Relaxation rate of a facilitated spin chain with a softened constraint

In equilibrium the sites of an infinite chain independently hold 0 or 1, with probabilities 1/5 and 4/5. Site i is redrawn at rate 1 if at least one of the sets {i + 1} and {i − 1, i + 2, i + 3} holds only 1's, and at rate 1/20 otherwise. Bound the generator's gap Δ.

All bounds are rounded outwards (lower ones down, upper ones up). The percentage width comes from the printed bounds, as does the percentage after “at least”, which is rounded down.

Minus the generator is H = Σhᵢ, where hᵢ = g(1 − average over site i), and the rate g depends on the context, which is written with a dot for that site. Comparison with independent sites gives Δ ≥ 1/20.

On 2 free sites (in parentheses) between fixed ones, the nonzero blocks of H are
0(00,01,10,11)000 (and 5 more with this spectrum): [[8,−4,−4,0], [−1,81,0,−80], [−1,0,5,−4], [0,−20,−1,21]]/100, characteristic polynomial x(20x − 1)(2000x² − 2200x + 181), eigenvalues 0, 1/20, 0.0896, 1.01
0(00,01,10,11)011 (and 1 more with this spectrum): [[8,−4,−4,0], [−1,81,0,−80], [−1,0,81,−80], [0,−20,−20,40]]/100, characteristic polynomial x(100x − 81)(100x² − 129x + 10), eigenvalues 0, 0.0828, 81/100, 1.21
0(00,01,10,11)100 (and 5 more with this spectrum): [[84,−80,−4,0], [−20,100,0,−80], [−1,0,81,−80], [0,−20,−20,40]]/100, characteristic polynomial x(x − 1)(100x² − 205x + 86), eigenvalues 0, (41 − √305)/40, 1, (41 + √305)/40
1(00,01,10,11)110 (and 1 more with this spectrum): [[8,−4,−4,0], [−1,5,0,−4], [−1,0,5,−4], [0,−1,−1,2]]/5, eigenvalues 0, 1 (×2), 2

On 3 free sites, the slowest blocks of H are
0(000,001,010,011,100,101,110,111)000 (and 5 more with this spectrum): [[12,−4,−4,0,−4,0,0,0], [−1,85,0,−80,0,−4,0,0], [−1,0,85,−4,0,0,−80,0], [0,−20,−1,101,0,0,0,−80], [−1,0,0,0,9,−4,−4,0], [0,−1,0,0,−1,82,0,−80], [0,0,−20,0,−1,0,25,−4], [0,0,0,−20,0,−20,−1,41]]/100, eigenvalues 0, 1/20, 0.0896, 0.129, 0.599, …
0(000,001,010,011,100,101,110,111)011 (and 1 more with this spectrum): [[12,−4,−4,0,−4,0,0,0], [−1,85,0,−80,0,−4,0,0], [−1,0,161,−80,0,0,−80,0], [0,−20,−20,120,0,0,0,−80], [−1,0,0,0,9,−4,−4,0], [0,−1,0,0,−1,82,0,−80], [0,0,−20,0,−1,0,101,−80], [0,0,0,−20,0,−20,−20,60]]/100, eigenvalues 0, 0.0828, 0.129, 0.615, 81/100, …

Upper bounds. A test function Σₓe^(ikx)uₓ gives Δ ≤ f/S, its Dirichlet form over its variance, per site. Below, [w] is 1 where the string w occurs and 0 elsewhere. For u = [000] at k = 0, f sums probability × rate × |change|² over one direction of each move that contributes: 00(1→0)00 4/3125 × 1/100 × 9; 00(1→0)01 16/3125 × 1/100 × 4; 00(1→0)1 16/625 × 1/5 × 1; 10(1→0)00 16/3125 × 1/100 × 4; 10(1→0)01 64/3125 × 1/100 × 1; 1(1→0)00 16/625 × 1/100 × 1. S is the Fourier sum of the covariances at all distances, and both come from unrounded values. The best few distinct bounds from each length of string, with k the best multiple of π/2 or π/3 for each u:
u | mean | covariance at distance 0, 1, … | k | S | f | Δ ≤
[0] | 1/5 | 4/25 | 0 | 4/25 | 0.1452 | 0.908
[00] | 1/25 | 24/625, 4/625 | 0 | 32/625 | 3416/78125 | 427/500
[10] | 4/25 | 84/625, −16/625 | π | 116/625 | 0.1701 | 0.917
[000] | 1/125 | 124/15625, 24/15625, 4/15625 | 0 | 36/3125 | 477/78125 | 53/100
[101] | 16/125 | 0.112, −256/15625, 64/15625 | π | 0.1526 | 0.1404 | 0.921
[0000] | 1/625 | 0.00160, 0.000317, 24/390625, 4/390625 | 0 | 0.00238 | 0.00132 | 0.555
[00000] | 1/3125 | 0.000320, 0.0000639, 0.0000127, 2.46×10⁻⁶, … | 0 | 0.000479 | 0.000283 | 0.591
[000000] | 1/15625 | 0.0000640, 0.0000128, 2.56×10⁻⁶, 5.08×10⁻⁷, … | 0 | 0.0000959 | 0.0000604 | 0.630
Optimizing u on 2, 3, 7, 9 sites (2, 4, 64, 256 parameters, 0.3 s) gives Δ ≤ 0.793, 0.490, 0.4152, 0.4143 at k = 0.

Lower bounds. Let εₘ be the least nonzero level of m consecutive terms with the worst fixed boundary. Terms more than 3 apart commute, so their products are ≥ 0, and ‖h‖ ≤ 1. Squaring the block and adding its translates, as Knabe did, then gives Δ ≥ (mεₘ − 3²)/(m − 3), which no length below makes positive. More flexibly, a semidefinite program makes Σᵢⱼhᵢhⱼ/(m − |i − j|) − γΣhᵢ/m + Y⊗1 − 1⊗Y ≥ 0 on the block, where Y acts on the excited states of m − 1 terms, within each class of strings that they connect. Over all translates Y cancels and only distant products are missing, so H² ≥ γH and Δ ≥ γ.
m | largest matrix | εₘ ≥ | that boundary | unknowns in Y | γ | seconds
4 | 16 | 1/20 | 0…000 | 448 | 0.273 | 0.2
5 | 32 | 1/20 | 0…000 | 1920 | 0.349 | 2
6 | 64 | 1/20 | 0…000 | 7936 | 0.4110 | 64
7 | 128 | 0.049999 | 0…000 | – | not run | 0.08
8 | 256 | 0.049999 | 0…000 | – | not run | 0.4

What mattered at m = 5. Each version of that inequality is limited by a worst block state (uncertified), whose products at distance 0, 1, … add up to about the best γ, in units of its energy. With Y = 0 it has ≈0, ≈0, ≈0, ≈0, 100% of its energy on successive terms (averaged over degenerate states), whereas Y forces equal shares.
version | % of its energy in the leading contexts | products by distance | γ
Y = 0 | 1·000: 27, 1·001: 27, 1·010: 27, 0·000: 6, the rest: 13 | 0.0500, ≈0, ≈0, ≈0, ≈0 | 0.0499
no products beyond distance 3 | 0·000: 95, 0·100: 2, 1·000: 1, 0·110: 1, the rest: 1 | 0.081, 0.040, 0.076, 0.077 | 0.273
full | 0·000: 92, 0·100: 2, 1·000: 2, 0·110: 1, the rest: 3 | 0.101, 0.025, 0.074, 0.075, 0.075 | 0.349

So 0.4110 ≤ Δ ≤ 0.4143, a width of 0.80% of the upper bound. The level ε₈ ≤ 0.050001, with ≈0, ≈0, ≈0, ≈0, ≈0, ≈0, ≈0, 100% of its energy on successive terms (averaged over its degenerate states), lies at least 87% below Δ: the ends put it inside the bulk gap.